The transverse-field Ising model on an 11-site fragment of the face-centred cubic lattice, at Γ = 1

With Pauli matrices on 11 sites, H = C − Γ Σ Xᵢ and C = Σ J ZᵢZⱼ over 22 bonds:
J = −1 on 1–3, 1–4, 1–6, 2–3, 2–5, 2–7, 3–6, 3–7, 3–8, 4–6, 4–9, 5–7, 5–10, 6–8, 6–9, 6–11, 7–8, 7–10, 7–11, 8–11, 9–11, 10–11
Bound the lowest energy E₀.

Bounds are rounded outwards (lower ones down, upper ones up), and the values g(b) are rounded down before they are summed. Errors come from the printed bounds.

C is least, −22, in 2 configurations, such as all up. So −22 − 11×1 = −33 ≤ E₀ ≤ −22. Give each site half of its bonds' energy, of size at most ½Σ|J|. Xᵢ anticommutes with that, so E₀ ≥ −6×√(1² + 1.5²) − √(1² + 2²) − 2×√(1² + 2.5²) − 2×√(1² + 3²) ≥ −24.763.

No off-diagonal element is positive, so E₀ ≥ min Hψ/ψ over configurations, for any ψ > 0 (Barta). Take ψ = r^(C/2) with r = 0.681. If flipping site i raises C by 2bᵢ, then Hψ/ψ = Σ g(bᵢ) with g(b) = −b/2 − 0.681ᵇ, which is at least −3.1 at b = 6, −2.647 at 5, −2.216 at 4, −1.816 at 3, −1.464 at 2, −1.181 at 1, −1 at 0, −0.969 at −1, −1.157 at −2, −1.667 at −3, −2.65 at −4, −4.328 at −5, −7.026 at −6. The worst configuration at each value of C:
C | configurations | down spins of the worst | Hψ/ψ
−22 | 2 | {} | 2g(6) + 2g(5) + g(4) + 6g(3) ≥ −24.606
−16 | 12 | {4} | g(6) + 2g(5) + 2g(4) + 3g(3) + 2g(1) + g(−3) ≥ −22.303
−14 | 10 | {8} | 2g(4) + 8g(3) + g(−4) ≥ −21.61
−12 | 12 | {3} | g(5) + 2g(4) + 4g(3) + g(2) + 2g(1) + g(−5) ≥ −22.497
−10 | 50 | {6} | g(6) + 5g(3) + g(2) + 3g(1) + g(−6) ≥ −24.213
−8 | 84 | {1,8} | g(4) + 5g(3) + g(2) + 2g(1) + g(−3) + g(−4) ≥ −19.439
−6 | 120 | {3,4} | g(5) + g(4) + 2g(3) + 2g(2) + 2g(1) + g(−1) + g(−3) + g(−5) ≥ −20.749
−4 | 200 | {2,6} | g(4) + 2g(3) + g(2) + 5g(1) + g(−3) + g(−6) ≥ −21.91
−2 | 276 | {1,2,4…10} | 2g(3) + 2g(2) + 4g(1) + g(0) + 2g(−5) ≥ −20.94
0 | 324 | {3,4,5} | g(5) + 3g(2) + 2g(1) + 2g(−1) + 2g(−3) + g(−5) ≥ −19.001
2 | 370 | {6,7} | 8g(1) + g(0) + 2g(−6) ≥ −24.5
4 | 332 | {1,2,4,6…10} | g(3) + g(2) + 2g(1) + 2g(0) + 2g(−1) + g(−3) + 2g(−5) ≥ −19.903
6 | 186 | {1,6,7,9} | 3g(1) + g(0) + 4g(−1) + g(−2) + g(−3) + g(−6) ≥ −18.269
8 | 60 | {1,2,6,7,8,9} | g(1) + 2g(0) + 4g(−1) + g(−2) + 2g(−3) + g(−5) ≥ −15.876
10 | 10 | {1,2,6…10} | 3g(0) + 4g(−1) + 2g(−3) + 2g(−5) ≥ −18.866
So Barta's bound is E₀ ≥ −24.606.

The eigenvector certifies −23.49301 ≤ E₀ ≤ −23.49300. It has mean X ≈ 0.27, and weight ≈ 0.80 on the 2 minima of C. Optimized Barta and Rayleigh bounds, with sizes counted after symmetry, and errors from that upper end relative to the 1.493 that it gains below −22:
  log ψ ∝ C (1 parameter): −24.595 (74%) and −23.192 (20%)
  a weight per bond (7 parameters): −23.953 (31%) and −23.286 (14%)
  + ZᵢZⱼ at distance 2 (16 parameters): −23.625 (8.8%) and −23.424 (4.6%)
  + all ZᵢZⱼ (20 parameters): −23.595 (6.8%) and −23.441 (3.5%)
  + any function of each bᵢ (31 parameters, 0.2 s): −23.5030 (0.67%) and −23.4898 (0.21%)
Minimizing ⟨H⟩ subject only to ⟨O†O⟩ ≥ 0 needs no enumeration. It gives −23.684 (13%; 65 moments) with O spanned by 1 and single Paulis, −23.684 (13%; 160 moments) with bond ZZ too and −23.4973 (0.29%; 1144 moments, 1 s) with all bond strings.

The two simple lower bounds at other fields, each retuned:
Γ | anticommutation ≥ | r | Barta ≥ | E₀ ≤
0.25 | −22.19 | 0.53 | −22.28 | −22.09
3 | −40.03 | 0.837 | −38.56 | −35.90
10 | −112.37 | 0.9492 | −111.49 | −110.60